The order of the low levels of two electrons on six charges 5/4 (regular octahedron, R = 1.5 bohr)

Two electrons move in the continuum around fixed point charges: X(1) and X(2) are the poles of a regular octahedron with every edge R, and X(3), X(4), X(5) and X(6) go round its equator, where R = 1.5. In atomic units Ĥ = h₁ + h₂ + 1/r₁₂, with h = −∇²/2 − (5/4)/r_X(1) − (5/4)/r_X(2) − (5/4)/r_X(3) − (5/4)/r_X(4) − (5/4)/r_X(5) − (5/4)/r_X(6). Energies omit the Coulomb energy among the centres, 12·(25/16)/1.5 + 3·(25/16)/2.121 ≈ 14.710. The point group is Oh, with X(1) at (0, 1.06, 0) and the others placed by symmetry. Levels are numbered 1¹A₁g, 2¹A₁g, … in each sector. How much of their order can be proved?

Bounds are rounded outwards (lower ones down, upper ones up). Gaps come from the printed numbers.

The states of h below −1.26 are counted by the eigenvalues above 1 of its Birman–Schwinger kernel. Expanding that in 1710 Sturmians, with a bound on the rest, shows that eigenvalue number 30 is at most 0.957, so there are only 29: 3×a₁g + 4×t₁u + 2×eg + 2×t₂g + t₂u + a₂u. Gaussian orbitals |i⟩ approximate those, and a₁g + t₂g more allow for correlation. Bounds on their residuals prove h ≥ Σ eᵢ|i⟩⟨i| − 1.26(1 − P), where P projects on all 33. These are the main ones used below, with their radius about the centre of charge and their e:

orbital | √⟨r²⟩ | e
1a₁g | 1.04 | −5.573
1t₁u | 1.33 | −4.227
1eg | 1.59 | −3.162
2a₁g | 2.01 | −2.852
1t₂g | 1.9 | −2.612
2t₁u | 2.6 | −2.171

Without repulsion a configuration has its bare energy, the sum of its e. A state with an electron outside P is only known to lie above −5.573 − 1.26 = −6.833, a ceiling on every bound from these orbitals. Bazley's projection restores part of the repulsion: by Cauchy–Schwarz, 1/r₁₂ is at least the operator that is (Q r₁₂ Q)⁻¹ on a set Q of configurations and 0 elsewhere, so that replacement lowers every level. Here Q holds all 1089 products, and the true Ĥ in the same space gives upper bounds (49 s). Each gap is relative to the level's distance below the one-electron ion at −5.572.

level | leading configuration (uncertified) | its bare energy | lower | upper | gap
1¹A₁g | (1a₁g)² 98% | −5.573 − 5.573 = −11.146 | −10.317 | −10.275 | 0.89%
1³T₁u | 1a₁g 1t₁u 99% | −5.573 − 4.227 = −9.800 | −9.203 | −9.185 | 0.50%
1¹T₁u | 1a₁g 1t₁u 97% | −5.573 − 4.227 = −9.800 | −8.978 | −8.905 | 2.2%
1¹Eg | 1a₁g 1eg 76% | −5.573 − 3.162 = −8.735 | −8.175 | −8.146 | 1.1%
1³Eg | 1a₁g 1eg 99% | −5.573 − 3.162 = −8.735 | −8.155 | −8.114 | 1.6%
1³A₁g | 1a₁g 2a₁g 98% | −5.573 − 2.852 = −8.425 | −7.921 | −7.905 | 0.69%
1¹T₂g | (1t₁u)² 77% | −4.227 − 4.227 = −8.454 | −7.878 | −7.861 | 0.74%
1³T₁g | (1t₁u)² 99% | −4.227 − 4.227 = −8.454 | −7.856 | −7.833 | 1.0%
2¹A₁g | 1a₁g 2a₁g 92% | −5.573 − 2.852 = −8.425 | −7.849 | −7.791 | 2.6%
2¹Eg | (1t₁u)² 72% | −4.227 − 4.227 = −8.454 | −7.689 | −7.582 | 5.3%
3¹A₁g | (1t₁u)² 93% | −4.227 − 4.227 = −8.454 | −7.684 | −7.612 | 3.5%
1³T₂g | 1a₁g 1t₂g 98% | −5.573 − 2.612 = −8.185 | −7.661 | −7.641 | 0.97%
2¹T₂g | 1a₁g 1t₂g 74% | −5.573 − 2.612 = −8.185 | −7.579 | −7.523 | 2.9%
2³T₁u | 1a₁g 2t₁u 97% | −5.573 − 2.171 = −7.744 | −7.340 | −7.315 | 1.4%
2¹T₁u | 1a₁g 2t₁u 93% | −5.573 − 2.171 = −7.744 | −7.324 | −7.283 | 2.4%

The same calculation puts every other level at −6.983 or above, so exactly 3·1 + 2·2 + 5·3 + 1·6 + 4·9 = 64 states lie lower, counting each level's spin and spatial degeneracy. The proved order is 1¹A₁g < 1³T₁u < 1¹T₁u < {1¹Eg, 1³Eg} < 1³A₁g < 1¹T₂g < {1³T₁g, 2¹A₁g} < {2¹Eg, 3¹A₁g, 1³T₂g} < 2¹T₂g < {2³T₁u, 2¹T₁u}, with chains of overlapping enclosures in braces. Repulsion puts 2¹A₁g below 3¹A₁g, although 1a₁g 2a₁g starts 0.029 above (1t₁u)².

Separate Temple–Lehmann bounds with correlated Gaussians narrow 1¹A₁g to [−10.2809750, −10.2808851], 1³T₁u to [−9.187335, −9.187226], 1¹T₁u to [−8.918470, −8.918237], 2¹A₁g to [−7.8043, −7.8014] and 3¹A₁g to [−7.6289, −7.6240]. That sharpens the order to 1¹A₁g < 1³T₁u < 1¹T₁u < {1¹Eg, 1³Eg} < 1³A₁g < 1¹T₂g < 1³T₁g < 2¹A₁g < {2¹Eg, 1³T₂g, 3¹A₁g} < 2¹T₂g < {2³T₁u, 2¹T₁u}. Within braces, 1³T₂g lies below 3¹A₁g.

Where one configuration makes up at least half of both a triplet and a singlet of the same symmetry, the best of these enclosures test Hund's rule. The means are those of the pure configuration in each spin:

configuration | levels | ⟨r₁₂⟩ | ⟨1/r₁₂⟩ | singlet − triplet | lower level
1a₁g 1t₁u | 1³T₁u, 1¹T₁u | 1.80, 1.34 | 0.628, 0.959 | [0.268756, 0.269098] | triplet
1a₁g 1eg | 1³Eg, 1¹Eg | 1.80, 1.75 | 0.632, 0.755 | [−0.061, 0.009] | undecided
1a₁g 2a₁g | 1³A₁g, 2¹A₁g | 2.14, 2.06 | 0.540, 0.692 | [0.1007, 0.1196] | triplet
1a₁g 1t₂g | 1³T₂g, 2¹T₂g | 2.05, 2.01 | 0.565, 0.628 | [0.062, 0.138] | triplet
1a₁g 2t₁u | 2³T₁u, 2¹T₁u | 2.66, 2.65 | 0.443, 0.491 | [−0.009, 0.057] | undecided